BH₃⁷⁺ as an even chain, lowest π state: a lower bound from the local energy of a combination of Slater functions

An electron moves around these fixed nuclei, with positions (x, y, z) in bohr:
  1: charge 5 at (0, 0, −0.038)
  2: charge 1 at (0, 0, 0.762)
  3: charge 1 at (0, 0, 1.562)
  4: charge 1 at (0, 0, 2.362)
E is the lowest level that is odd in x. In atomic units, without the constant repulsion between the nuclei, H = −∇²/2 + V, where V is the sum over the nuclei of −(charge)/(distance from the nucleus). The lowest such state is χ = x times a positive function, as it has no nodes beyond those that its symmetry forces. Since ∇²χ = 0, ∇²(χf) = χΔf, where Δf = ∇²f + 2∇χ·∇f/χ.
A variational calculation with many Gaussians gives E ≈ −5.104 (computed). The task is to prove a lower bound without a basis set.

Terms that are alike share a coefficient, and are written as sums:
  Σ is over all the nuclei
  Σ_A is over nucleus 1
  Σ_B is over nucleus 2
  Σ_D is over nucleus 4
  Σ_K is over the pair (1, 2), 0.80 apart
  Σ_L is over the pair (2, 3), 0.80 apart
  Σ_M is over the pair (3, 4), 0.80 apart
Inside a sum, a is the electron's distance from the first nucleus and b from the second. So |∇a| = 1 and Δa = 4/a, and c = ∇a·∇b is the cosine of the angle between the directions to the two nuclei. Also r² = x² + y² + z².

For a positive function P, which may have cusps but no kink across a surface, the local energy of φ = χP is
  W = Hφ/φ = V − ΔP/(2P).
For any state ψ of this symmetry, integration by parts gives ⟨ψ|H − W|ψ⟩ = ∫|∇ψ − ψ∇φ/φ|²/2 ≥ 0, so E ≥ inf W (Barta's inequality). If P is a linear combination of fixed functions, W ≥ a given bound is one linear constraint on the coefficients for each point, so the best bound comes from linear programs, and needs no integrals. Only a few constraints are active. Adding a multiple of f to P changes W at the rate ((V − W)f − Δf/2)/P. The sum of these rates, weighted by the active constraints' Lagrange multipliers, is the rate at which the best bound starts to change, so it gives the coefficient's sign. The exception is an f that outgrows P far away, as a negative coefficient would then make P negative. Limits are for ε → 0⁺. Where W diverges, the constraint is that its leading coefficient is not negative, and the rates are those of that coefficient. The rates use the printed coefficients. Multipliers and optimized values are only computed. The multipliers add up to 1, apart from those where W diverges, and negligible ones are left out. “Proved” means that P > 0 and W ≥ the bound were verified for all configurations by interval arithmetic on boxes, with 1/r as a coordinate far away, and with each pole bounded through its coefficient. Proved bounds are rounded down, and the gaps and their percentages come from the bounds and E as printed.

Far away, W tends to −k²/2 if P falls off as exp(−kr), so the bound can only approach E if k ≤ √(−2E) ≈ 3.19. Start with equal orbitals on all the nuclei, P = Σ(exp(−2.9a)). At a nucleus, W has a pole with coefficient 5.8/P minus the charge. For one nucleus of each kind:
  nucleus 1: P ≈ 1.109, coefficient 0.230
  nucleus 2: P ≈ 1.206, coefficient 3.809
  nucleus 3: P ≈ 1.206, coefficient 3.809
  nucleus 4: P ≈ 1.109, coefficient 4.230
No pole is negative, and E ≥ −8.3 is proved, which leaves a gap of 3.2 to the computed E. W is lowest at (0, 0, 0.2), 0.24 from nucleus 1, which is constraint (1).

Each new term comes from a scan of simple ones, with exponents and constants sized from the variational calculation. Every candidate in turn is added, with all the coefficients roughly optimized, and is set aside if that fails or makes them very large. One of the rest is picked by how close its bound comes to the computed E, with a penalty for a long formula. The other candidates shown are sampled afterwards, favouring those that gain, but leaving out any that beat it or nearly tie. Pairs of the candidates shown are tried too, though some may be skipped. A pair is kept only if it looks clearly better than those tried that include the term picked and have no tiny coefficient. The search also tries dropping a term that it added earlier. These tries are reported only when they are adopted.

Round 1. About 130 candidates are tried for a term βf, including these:
  f = Σ_B(exp(−2.9a)), Δf = Σ_B((8.41 − 11.6/a) exp(−2.9a)).
  f = Σ_K(ab exp(−2a − 2b)), Δf = Σ_K((4a/b + 4b/a − 12a − 12b + 2c + 8ab − 4ac − 4bc + 8abc) exp(−2a − 2b)).
  f = Σ_K(exp(−2.32a − 0.58b)), Δf = Σ_K((−9.28/a − 2.32/b + 0.3364(17 + 8c)) exp(−2.32a − 0.58b)).
  f = Σ_K(exp(−2.9a)/(2 + b)), Δf = Σ_K((−11.6/(a(2 + b)) + 8.41/(2 + b) − 4/(b(2 + b)²) + 5.8c/(2 + b)² + 2/(2 + b)³) exp(−2.9a)).
  f = Σ_L(b² exp(−2.9a)), Δf = Σ_L((10 − 11.6b²/a + 8.41b² − 11.6bc) exp(−2.9a)). It outgrows P far away, so β ≥ 0.
  f = Σ_A(exp(−4a)), Δf = Σ_A((16 − 16/a) exp(−4a)).
  f = Σ_M(b² exp(−2.9a)), Δf = Σ_M((10 − 11.6b²/a + 8.41b² − 11.6bc) exp(−2.9a)). It outgrows P far away, so β ≥ 0.
With all the coefficients optimized again:
  f | rate at (1) | best β | bound
  Σ_B(exp(−2.9a)) | −2.6 | −0.74 | −6.8
  Σ_K(ab exp(−2a − 2b)) | −0.98 | −2.0 | −6.6
  Σ_K(exp(−2.32a − 0.58b)) | 2.5 | 1.1 | −6.6
  Σ_K(exp(−2.9a)/(2 + b)) | 1.9 | 7.8 | −5.7
  Σ_L(b² exp(−2.9a)) | −4.1 | no gain (meaning under about 1% of what is left to gain)
  Σ_A(exp(−4a)) | 5.3 | 1.7 | −6.2
  Σ_M(b² exp(−2.9a)) | −1.8 | no gain
Keep Σ_K(exp(−2.9a)/(2 + b)), so that P = Σ(exp(−2.9a)) + β Σ_K(exp(−2.9a)/(2 + b)).
With β = 8, E ≥ −5.7 is proved, which leaves a gap of 0.60.
At the optimum, the active constraint is:
  (1) (0.9, 0, 0.4), 0.97 from nucleus 2: multiplier 1

Round 2. About 130 candidates are tried for a term γf, including these:
  f = Σ_K(a² exp(−2.9b)), Δf = Σ_K((10 − 11.6a²/b + 8.41a² − 11.6ac) exp(−2.9b)). It outgrows P far away, so γ ≥ 0.
  f = Σ_K(exp(−1.45a − 1.45b)), Δf = Σ_K((−5.8/a − 5.8/b + 4.205(1 + c)) exp(−1.45a − 1.45b)).
  f = exp(−4√(2 + r²)), Δf = (16r²/(2 + r²) + 4r²/((2 + r²)√(2 + r²)) − 20/√(2 + r²)) exp(−4√(2 + r²)).
  f = Σ_M(exp(−1.45a − 2.9b)), Δf = Σ_M((−5.8/a − 11.6/b + 2.1025(5 + 4c)) exp(−1.45a − 2.9b)).
  f = Σ_A(a² exp(−4a)), Δf = Σ_A((10 − 32a + 16a²) exp(−4a)).
  f = r² exp(−2.9√(0.5 + r²)), Δf = (10 + 8.41r⁴/(0.5 + r²) + 2.9r⁴/((0.5 + r²)√(0.5 + r²)) − 26.1r²/√(0.5 + r²)) exp(−2.9√(0.5 + r²)). It outgrows P far away, so γ ≥ 0.
With all the coefficients optimized again:
  f | rate at (1) | best γ | bound
  Σ_K(a² exp(−2.9b)) | −0.17 | no gain
  Σ_K(exp(−1.45a − 1.45b)) | 0.19 | 6.6 | −5.39
  exp(−4√(2 + r²)) | 0.0049 | 91 | −5.48
  Σ_M(exp(−1.45a − 2.9b)) | −0.0050 | −1.4 | −5.69
  Σ_A(a² exp(−4a)) | 0.10 | 4.1 | −5.48
  r² exp(−2.9√(0.5 + r²)) | 0.059 | 0.64 | −5.68
Keep Σ_K(exp(−1.45a − 1.45b)), so that P = Σ(exp(−2.9a)) + β Σ_K(exp(−2.9a)/(2 + b)) + γ Σ_K(exp(−1.45a − 1.45b)).
With γ = 7 and β = 25, E ≥ −5.4 is proved, which leaves a gap of 0.30.
At the optimum, the active constraints are:
  (1) (0.9, 0, −0.2), 0.91 from nucleus 1: multiplier 0.77
  (2) (1.2, 0, 1), 1.2 from nucleus 2: multiplier 0.23

Round 3. About 130 candidates are tried for a term δf, including these:
  f = Σ_M(ab exp(−1.45a − 1.45b)), Δf = Σ_M((4a/b + 4b/a − 2.9a(3 + c) − 2.9b(3 + c) + 2c + 4.205ab(1 + c)) exp(−1.45a − 1.45b)). It outgrows P far away, so δ ≥ 0.
  f = Σ_K(ab exp(−2a − 2b)).
  f = Σ_K((a − b) exp(−2.9a)), Δf = Σ_K((4/a − 11.6(a − b)/a − 4/b + 5.8(c − 1) + 8.41(a − b)) exp(−2.9a)).
  f = Σ_K(exp(−2.9b)/(1 + a)), Δf = Σ_K((−11.6/(b(1 + a)) + 8.41/(1 + a) − 4/(a(1 + a)²) + 5.8c/(1 + a)² + 2/(1 + a)³) exp(−2.9b)).
  f = Σ_K(b exp(−2.9a)), Δf = Σ_K((4/b − 11.6b/a + 8.41b − 5.8c) exp(−2.9a)). It outgrows P far away, so δ ≥ 0.
  f = Σ_K(ab exp(−5a − 5b)), Δf = Σ_K((4a/b + 4b/a − 10a(3 + c) − 10b(3 + c) + 2c + 50ab(1 + c)) exp(−5a − 5b)).
  f = Σ_D(a exp(−4a)), Δf = Σ_D((4/a − 24 + 16a) exp(−4a)).
With all the coefficients optimized again:
  f | rates at (1), (2) | weighted sum | best δ | bound
  Σ_M(ab exp(−1.45a − 1.45b)) | −0.012, 0.13 | 0.021 | 0.80 | −5.387
  Σ_K(ab exp(−2a − 2b)) | 0.015, 0.034 | 0.019 | 8.7 | −5.250
  Σ_K((a − b) exp(−2.9a)) | −0.021, 0.023 | −0.011 | −1.7 | −5.384
  Σ_K(exp(−2.9b)/(1 + a)) | −0.024, 0.00080 | −0.018 | −2.3 | −5.289
  Σ_K(b exp(−2.9a)) | 0.11, 0.014 | 0.088 | 1.5 | −5.341
  Σ_K(ab exp(−5a − 5b)) | −0.00030, −0.00012 | −0.00026 | −190 | −5.340
  Σ_D(a exp(−4a)) | −0.00032, −0.0091 | −0.0023 | −2.6 | −5.386
Keep Σ_K(ab exp(−2a − 2b)), so that P = Σ(exp(−2.9a)) + β Σ_K(exp(−2.9a)/(2 + b)) + γ Σ_K(exp(−1.45a − 1.45b)) + δ Σ_K(ab exp(−2a − 2b)).
With δ = 9, γ = 3 and β = 27, E ≥ −5.252 is proved, which leaves a gap of 0.15.
At the optimum, the active constraints are:
  (1) (2.2, 0, 0.9), 2.2 from nucleus 2: multiplier 0.54
  (2) (0.7, 0, −0.1), 0.70 from nucleus 1: multiplier 0.46

Round 4. So far k = 2.9. Try other values in P = Σ(exp(−ka)) + β Σ_K(exp(−ka)/(2 + b)) + γ Σ_K(exp(−0.5ka − 0.5kb)) + δ Σ_K(ab exp(−2a − 2b)), optimizing the coefficients for each:
  k = 2.3: −5.931
  k = 2.5: −5.547
  k = 2.7: −5.238
  k = 2.9: −5.250
  k = 3: −5.352
  k = 3.1: −5.481
Keep k = 2.7, so that P = Σ(exp(−2.7a)) + β Σ_K(exp(−2.7a)/(2 + b)) + γ Σ_K(exp(−1.35a − 1.35b)) + δ Σ_K(ab exp(−2a − 2b)).
With δ = 8, γ = 1 and β = 32, E ≥ −5.24 is proved, which leaves a gap of 0.14.
At the optimum, the active constraints are:
  (1) (0.7, 0, 0.6), 0.72 from nucleus 2: multiplier 0.58
  (2) (0, 0, −0.3), 0.26 from nucleus 1: multiplier 0.26
  (3) (0.7, 0, 0.8), 0.70 from nucleus 2: multiplier 0.16

Round 5. About 130 candidates are tried for a term ηf, including these:
  f = exp(−4√(2 + r²)).
  f = z exp(−4√(2 + r²)), Δf = (16r²z/(2 + r²) + 4r²z/((2 + r²)√(2 + r²)) − 28z/√(2 + r²)) exp(−4√(2 + r²)).
  f = Σ_K(ab exp(−5a − 5b)).
  f = Σ_M((a + b)² exp(−1.35a − 1.35b)), Δf = Σ_M((8(a + b)/a − 5.4(a + b)²/a + 8(a + b)/b − 5.4(a + b)²/b + 4(1 + c) − 10.8(1 + c)(a + b) + 3.645(1 + c)(a + b)²) exp(−1.35a − 1.35b)). It outgrows P far away, so η ≥ 0.
With all the coefficients optimized again:
  f | rates at (1), (2), (3) | weighted sum | best η | bound
  exp(−4√(2 + r²)) | 0.00030, −0.0047, 0.000028 | −0.0010 | −76 | −5.199
  z exp(−4√(2 + r²)) | 0.0013, 0.00098, 0.0013 | 0.0012 | 51 | −5.194
  Σ_K(ab exp(−5a − 5b)) | −0.00059, −0.00031, −0.00067 | −0.00053 | −51 | −5.222
  Σ_M((a + b)² exp(−1.35a − 1.35b)) | −0.14, −0.12, −0.10 | −0.13 | no gain
Keep z exp(−4√(2 + r²)), so that P = Σ(exp(−2.7a)) + β Σ_K(exp(−2.7a)/(2 + b)) + γ Σ_K(exp(−1.35a − 1.35b)) + δ Σ_K(ab exp(−2a − 2b)) + ηz exp(−4√(2 + r²)).
With η = 50, δ = 9, γ = 0.8 and β = 34, E ≥ −5.196 is proved, which leaves a gap of 0.092.
At the optimum, the active constraints are:
  (1) (0.54, 0, 0.02), 0.54 from nucleus 1: multiplier 0.54
  (2) (0.6, 0, 0.9), 0.62 from nucleus 2: multiplier 0.28
  (3) (0.6, 0, 0.5), 0.65 from nucleus 2: multiplier 0.1
  (4) (0, 0, −1.1), 1.1 from nucleus 1: multiplier 0.08

Round 6. About 130 candidates are tried for a term ζf, including these:
  f = Σ_K(exp(−1.35a − 1.35b)/(a + b)), Δf = Σ_K((−5.4/(a(a + b)) − 5.4/(b(a + b)) + 3.645(1 + c)/(a + b) − 4/(a(a + b)²) − 4/(b(a + b)²) + 5.4(1 + c)/(a + b)² + 4(1 + c)/(a + b)³) exp(−1.35a − 1.35b)).
  f = Σ_L(exp(−2.16a − 0.54b)), Δf = Σ_L((−8.64/a − 2.16/b + 0.2916(17 + 8c)) exp(−2.16a − 0.54b)).
  f = exp(−4√(2 + r²)).
  f = exp(−4√(0.5 + r²)), Δf = (16r²/(0.5 + r²) + 4r²/((0.5 + r²)√(0.5 + r²)) − 20/√(0.5 + r²)) exp(−4√(0.5 + r²)).
With all the coefficients optimized again:
  f | rates at (1), (2), (3), (4) | weighted sum | best ζ | bound
  Σ_K(exp(−1.35a − 1.35b)/(a + b)) | −0.031, 0.0045, 0.038, −0.019 | −0.013 | −0.96 | −5.181
  Σ_L(exp(−2.16a − 0.54b)) | −0.074, 0.32, 0.012, −0.012 | 0.050 | 5.0 | −5.174
  exp(−4√(2 + r²)) | −0.00049, −0.00027, 0.00012, 0.0019 | −0.00018 | −37 | −5.191
  exp(−4√(0.5 + r²)) | 0.011, −0.0072, 0.0012, 0.0017 | 0.0042 | 0.56 | −5.192
Keep Σ_L(exp(−2.16a − 0.54b)), so that P = Σ(exp(−2.7a)) + β Σ_K(exp(−2.7a)/(2 + b)) + γ Σ_K(exp(−1.35a − 1.35b)) + δ Σ_K(ab exp(−2a − 2b)) + ηz exp(−4√(2 + r²)) + ζ Σ_L(exp(−2.16a − 0.54b)).
With ζ = 5, η = 180, δ = 40, γ = 3.6 and β = 170, E ≥ −5.176 is proved, which leaves a gap of 0.072.

So far, P = Σ(exp(−2.7a)) + 170 Σ_K(exp(−2.7a)/(2 + b)) + 3.6 Σ_K(exp(−1.35a − 1.35b)) + 40 Σ_K(ab exp(−2a − 2b)) + 180z exp(−4√(2 + r²)) + 5 Σ_L(exp(−2.16a − 0.54b))
gives E ≥ −5.176. The gap is 1.4% of the binding energy, −E.

The search went further. Those steps are left out, as each gained little or was not proved, but they did lead to a better bound. The best one proved is E ≥ −5.166, which leaves a gap of 0.062, and comes from
  P = Σ(exp(−2.7a)) + 163 Σ_K(exp(−2.7a)/(2 + b)) + 3.3 Σ_K(exp(−1.35a − 1.35b)) + 38 Σ_K(ab exp(−2a − 2b)) + 160z exp(−4√(2 + r²)) + 5 Σ_L(exp(−2.16a − 0.54b)) − 20 Σ_K(exp(−5a − 5b)).